Moment hierarchy for the spin-1 Heisenberg model on the triangle-decorated face-centred cubic lattice, J = (1, 0.5)

Spins 1 sit on the infinite face-centred cubic lattice with an extra site joined to both ends of every bond. Its 3D cell has seven sites (A, B1 to B6), and A(1,0,0) is A shifted by (1,0,0) cells. Each cell's 18 bonds form two symmetry classes:
class 1, J₁ = 1: A–A(1,0,0), A–A(0,1,0), A–A(0,0,1), A–A(1,−1,0), A–A(1,0,1), A–A(0,1,1) (original bonds, making a connected net)
class 2, J₂ = 0.5: A–B1, A–B1(0,−1,−1), A–B2, A–B2(0,−1,0), A–B3, A–B3(−1,0,−1), A–B4, A–B4(−1,1,0), A–B5, A–B5(0,0,1), A–B6, A–B6(1,0,0) (making a connected net)
H = Σ J Sᵢ·Sⱼ counts each bond once, with ħ = 1. Bound the ground-state energy per site, e.

Bounds and proved ranges are rounded outwards (lower ends down, upper ends up). Gaps and percentages come from the printed numbers.

Let c₁, c₂ be the means of ⟨S·S⟩ over each class. Then e = (6/7)c₁ + (6/7)c₂. Adding angular momenta shows 12c₂ ≥ −13 on a twelve-arm star and 6c₁ ≥ −4 on a tetrahedron (A, A(1,0,0), A(0,1,0), A(0,0,−1)). Multiplying by 1/14 and 1/7 and summing gives e ≥ −1.5000.

Any state bounds e from above. These repeat a unit along the given cell vectors, perhaps with commuting or disjoint gates on top, so that interval arithmetic can evaluate them on the infinite lattice.
optimized unit | repeated by | e ≤
28 unentangled spins | (1,1,1) (1,0,2) (1,−1,−1) | −0.7805
28 spins with 72 commuting gates exp(−iθSᶻSᶻ), one a bond, in local axes | (1,1,1) (1,0,2) (1,−1,−1) | −0.8274
one 10-site and 18 1-site clusters | (1,1,1) (1,0,2) (1,−1,−1) | −0.7951
one 10-site and 18 1-site clusters joined by two 3-site gates | (1,1,1) (1,−1,1) (1,−1,−1) | −0.8005

The matrix ⟨P†Q⟩ over any list of operators is positive semidefinite in every state. A ground state averaged over symmetries keeps its energy, so entries can be equated under translations and 48 point operations, and many vanish or coincide by spin symmetries and time reversal. Optimizing over the remaining entries, or moments, is a semidefinite program, whose dual certificate is verified in interval arithmetic. Lists are centred on A and B1, with 1 included, and reach is the sum of an operator's sites' distances from the centre, in bonds. For example, with A, A(1,0,0), B1 as sites 0 to 2, the matrix's real part, summed over components, includes
P \ Q | S₀ | S₁ | S₂ | iS₀×S₁ | iS₀×S₂
S₀ | 2 | c₁ | c₂ | −c₁ | −c₂
S₁ | c₁ | 2 | ⟨S₁·S₂⟩ | c₁ | 0
S₂ | c₂ | ⟨S₁·S₂⟩ | 2 | 0 | c₂
iS₀×S₁ | −c₁ | c₁ | 0 | 4 − c₁ − ⟨(S₀·S₁)²⟩ | 2⟨S₁·S₂⟩ − Re⟨(S₀·S₁)(S₀·S₂)⟩
iS₀×S₂ | −c₂ | 0 | c₂ | 2⟨S₁·S₂⟩ − Re⟨(S₀·S₁)(S₀·S₂)⟩ | 4 − c₂ − ⟨(S₀·S₂)²⟩

rung | operators added (how many at each centre) | moments | e ≥ | relative gap to −0.8274 | uncertified c₁, c₂ | seconds
1 | Sᵢ to reach 1 (25+3) | 13 | −1.5612 | 89% | −0.67, −1.15 | <0.1
2 | Sᵢ to reach 2 (175+43) | 109 | −1.5612 | 89% | −0.67, −1.15 | 0.3
3 | Sᵢ·Sⱼ on bonds to reach 3 (276+47) | 416 | −1.5612 | 89% | −0.67, −1.15 | 1
4 | Sᵢ×Sⱼ on bonds to reach 2 (60+3) | 478 | −0.9984 | 21% | −0.42, −0.74 | 3
5 | rank-2 SᵢSⱼ on bonds to reach 3 (276+47) | 986 | −0.9984 | 21% | −0.42, −0.74 | 8
6 | Sᵢ·Sⱼ on bonds to reach 4 (456+109); Sᵢ×Sⱼ on bonds to reach 3 (276+47); rank-2 SᵢSⱼ on bonds to reach 4 (456+109) | 1703 | −0.9923 | 20% | −0.41, −0.74 | 31
Rank 2 is the symmetric traceless part of the tensor product. The levels of a twelve-arm star require 12c₂ ≥ −13, but rungs 1, 2 and 3 have −13.80, −13.80 and −13.80. Rung 4 has −8.88.

Starting from rung 5's −0.9984, each group of operators is either dropped or extended by one shell, and the extensions' gains were used to choose rung 6:
operators | e ≥ if dropped | next reach (how many) | moments | e ≥ if extended
Sᵢ | −1.4732 | not run | – | –
Sᵢ·Sⱼ on bonds | −1.3074 | 4 (456+109) | 1229 | −0.9984
Sᵢ×Sⱼ on bonds | −1.5612 | 3 (276+47) | 986 | −0.9923
rank-2 SᵢSⱼ on bonds | −0.9984 | 4 (456+109) | 1703 | −0.9984
Dropping Sᵢ×Sⱼ on bonds costs most, 0.5628 or 329% of that rung's gap. Of the extensions that were run, that of Sᵢ×Sⱼ on bonds gains most, 0.0061 or 3.6% of that rung's gap.

Rung 6 raises the −1.5000 worked out above to −0.9923, with a separate certificate that isn't printed. So −0.9923 ≤ e ≤ −0.8274, which is 0.0469 to 0.2118 below the unentangled state's −0.7805. Minimizing and maximizing a mean under rung 5 and e ≤ −0.8274 bounds it too.
symmetry-averaged mean | rung 6, uncertified | best trial state | proved range
c₁ | −0.414 | −0.343 | −0.474 to −0.043
c₂ | −0.744 | −0.623 | −0.923 to −0.491
S·S on A–B1(0,−1,0) (2 steps) | 0.786 | not run | ≥ −0.265
S·S on A–B1(1,0,0) (2 steps) | −0.095 | not run | −0.992 to 0.930

At other values of the spin S, rung 5 and a state with commuting gates, its repeating unit and angles chosen afresh for each row, give these bounds, beside the rung's uncertified means, all divided by S²:
S | e/S² ≥ | e/S² ≤ | relative gap | c₁ | c₂ | S·S on A–B1(0,−1,0)
1/2 | −1.1564 | −0.8766 | 32% | −0.48 | −0.86 | 0.90
3/2 | −0.9235 | −0.8116 | 14% | −0.39 | −0.69 | 0.71
2 | −0.8861 | −0.8026 | 10% | −0.38 | −0.66 | 0.67
5/2 | −0.8639 | −0.7991 | 8.1% | −0.37 | −0.64 | 0.65
3 | −0.8493 | −0.7952 | 6.8% | −0.36 | −0.63 | 0.63